Young-diagram inequalities for an SU(4) strip with three sites, two squares and one hexagon per cell

For each n ∈ ℤ, the sites aₙ, bₙ and cₙ have four states (colours), P swaps two sites, and

H = Σₙ [P(aₙ, bₙ) + P(aₙ, cₙ) + P(cₙ, aₙ₊₂) + P(aₙ, aₙ₊₁) + P(bₙ, bₙ₊₁)].

Bound the ground-state energy per cell, e, in exact rationals.

Bounds are rounded outwards (lower ones down, upper ones up), but values after ≈ are rounded to the nearest. The gap and percentages come from the printed bounds.

Averaged over n, let x = ⟨P(aₙ, bₙ)⟩, y = ⟨P(aₙ, cₙ) + P(cₙ, aₙ₊₂)⟩/2, z = ⟨P(aₙ, aₙ₊₁)⟩ and u = ⟨P(bₙ, bₙ₊₁)⟩, so that e = x + 2y + z + u. A block here is two groups of sites, with one coupling inside each and one between them. The sum P(A) of all swaps in a group equals Σ(column − row) over the boxes of its Young diagram, which has at most four rows and is written by row lengths. The swaps across are P(A; B) = P(A ∪ B) − P(A) − P(B), and α⊗β → γ gives the diagrams of A, B and A ∪ B. A block's lowest level, averaged over its images under the lattice's symmetries, is a linear inequality on the means, and a linear program combines these.

Single bonds give x ≥ −1, y ≥ −1, z ≥ −1 and u ≥ −1, so e ≥ −1 − 2 − 1 − 1 = −5. Such blocks of three or four gain nothing in x, y, z and u alone.

Blocks of five sites:
- P(c₁, a₂, b₃, c₃; a₃) is least for [211]⊗[1] → [2111], at −5 + 2 = −3, so x + 2y + z ≥ −3 (the last optimum had −4).
Then e = (x + 2y + z) + u ≥ −3 − 1 = −4. An optimal point is x = −1/2, y = −1, z = −1/2, u = −1. Such blocks of six gain nothing in x, y, z and u alone.

Bring in the uncoupled p = ⟨P(aₙ, aₙ₊₂)⟩, which must cancel in the end:
- P(c₁, a₂, b₃, c₃, a₄; a₃) is least for [221]⊗[1] → [2211], at −5 + 2 = −3, tied with [311]⊗[1] → [3111], so x + 2y + 2z ≥ −3 (was −7/2).
- P(a₁, c₁, a₂, b₃, c₃; a₃) is least for [221]⊗[1] → [2211], at −5 + 2 = −3, tied with [311]⊗[1] → [3111], so x + 2y + z + p ≥ −3.
- 2P(a₁, a₃; c₁) − P(a₁, a₃) is least for [11]⊗[1] → [111], at 2(−3 + 1) − (−1) = −3, tied with [2]⊗[1] → [21], so 4y − p ≥ −3.
Then e = (2/5)x + (2/5)(x + 2y + 2z) + (1/5)(x + 2y + z + p) + (1/5)(4y − p) + u ≥ −2/5 − 6/5 − 3/5 − 3/5 − 1 = −19/5 = −3.8. An optimal point is x = −1, y = −4/5, z = −1/5, u = −1, p = −1/5.

Bring in the uncoupled q = ⟨P(aₙ, bₙ₊₁) + P(bₙ, aₙ₊₁)⟩/2 and r = ⟨P(bₙ, bₙ₊₂)⟩, which must cancel in the end:
- P(b₁, a₂, b₂, a₃; a₁, b₃) is least for [211]⊗[2] → [2211], at −5 + 2 − 1 = −4, tied with [22]⊗[11] → [2211], [22]⊗[2] → [222] and [31]⊗[11] → [3111], so 2x + z + u + p + 2q + r ≥ −4.
- 3P(b₁, a₂, b₃; b₂) − P(b₁, a₂, b₃) is least for [111]⊗[1] → [1111], at 3(−6 + 3) − (−3) = −6, tied with [21]⊗[1] → [211] and [3]⊗[1] → [31], so 3x + 6u − 2q − r ≥ −6.
Then e = (8/21)(x + 2y + 2z) + (1/7)(x + 2y + z + p) + (2/21)(2x + z + u + p + 2q + r) + (2/21)(3x + 6u − 2q − r) + (5/21)(4y − p) + (1/3)u ≥ −8/7 − 3/7 − 8/21 − 4/7 − 5/7 − 1/3 = −25/7 ≈ −3.5714. An optimal point is x = −3/7, y = −6/7, z = −3/7, u = −1, p = −3/7, q = −1/7, r = −1.

All two-group blocks of up to six among nine consecutive sites (ordered a₁, b₁, c₁, a₂, …), with 18 unknowns, give e ≥ −3.5362 from 8 inequalities, a separate certificate that is not printed. The uncoupled p, q and r were picked with hindsight, by trying subsets of the means in this program's certificate.

From above, take products of antisymmetrized blocks. A swap is −1 inside one, and between blocks its mean is the chance of equal colours. Periods of 1, 2, 3 and 4 cells were searched.
- Single sites, repeated every two cells: give colour 1 to a₁, b₂, c₂ and colour 2 to b₁, c₁, a₂. Then x = 0, y = 0, z = 0 and u = 0, so e ≤ 0.
- Pairs, repeated every four cells: antisymmetrize a₁c₁ in colours {1, 2}, b₁b₂ in colours {3, 4}, a₂c₂ in colours {1, 2}, a₃c₃ in colours {3, 4}, b₃b₄ in colours {1, 2} and a₄c₄ in colours {3, 4}. Then x = 0, y = (−4×1 + 4×0)/8 = −1/2, z = (2×1/2 + 2×0)/4 = 1/4 and u = (−2×1 + 2×0)/4 = −1/2, so e ≤ −5/4 = −1.25.
- Up to four sites, repeated every four cells: antisymmetrize a₁b₁a₂b₂ in a singlet, c₁a₃b₃c₃ in a singlet and c₂a₄b₄c₄ in a singlet. Then x = −1, y = (4×1/4 − 4×1)/8 = −3/8, z = (−1 + 3×1/4)/4 = −1/16 and u = (−1 + 3×1/4)/4 = −1/16, so e ≤ −15/8 = −1.875.

Numerically, weighted clusters of 8 sites certify e ≥ −3.353 (0.8 s for the best cluster tried), and a matrix-product state of bond dimension 32 certifies e ≤ −2.314 (15 s). The gap between the rational bounds −3.5362 (from all two-group blocks) and −15/8 is 1.66, about 47% of the best upper bound's depth below the infinite-temperature energy of 1.25.

The matrix-product state has x = −0.832, y = −0.456, z = −0.145, u = −0.426, p = 0.295, q = −0.069 and r = 0.301 (uncertified).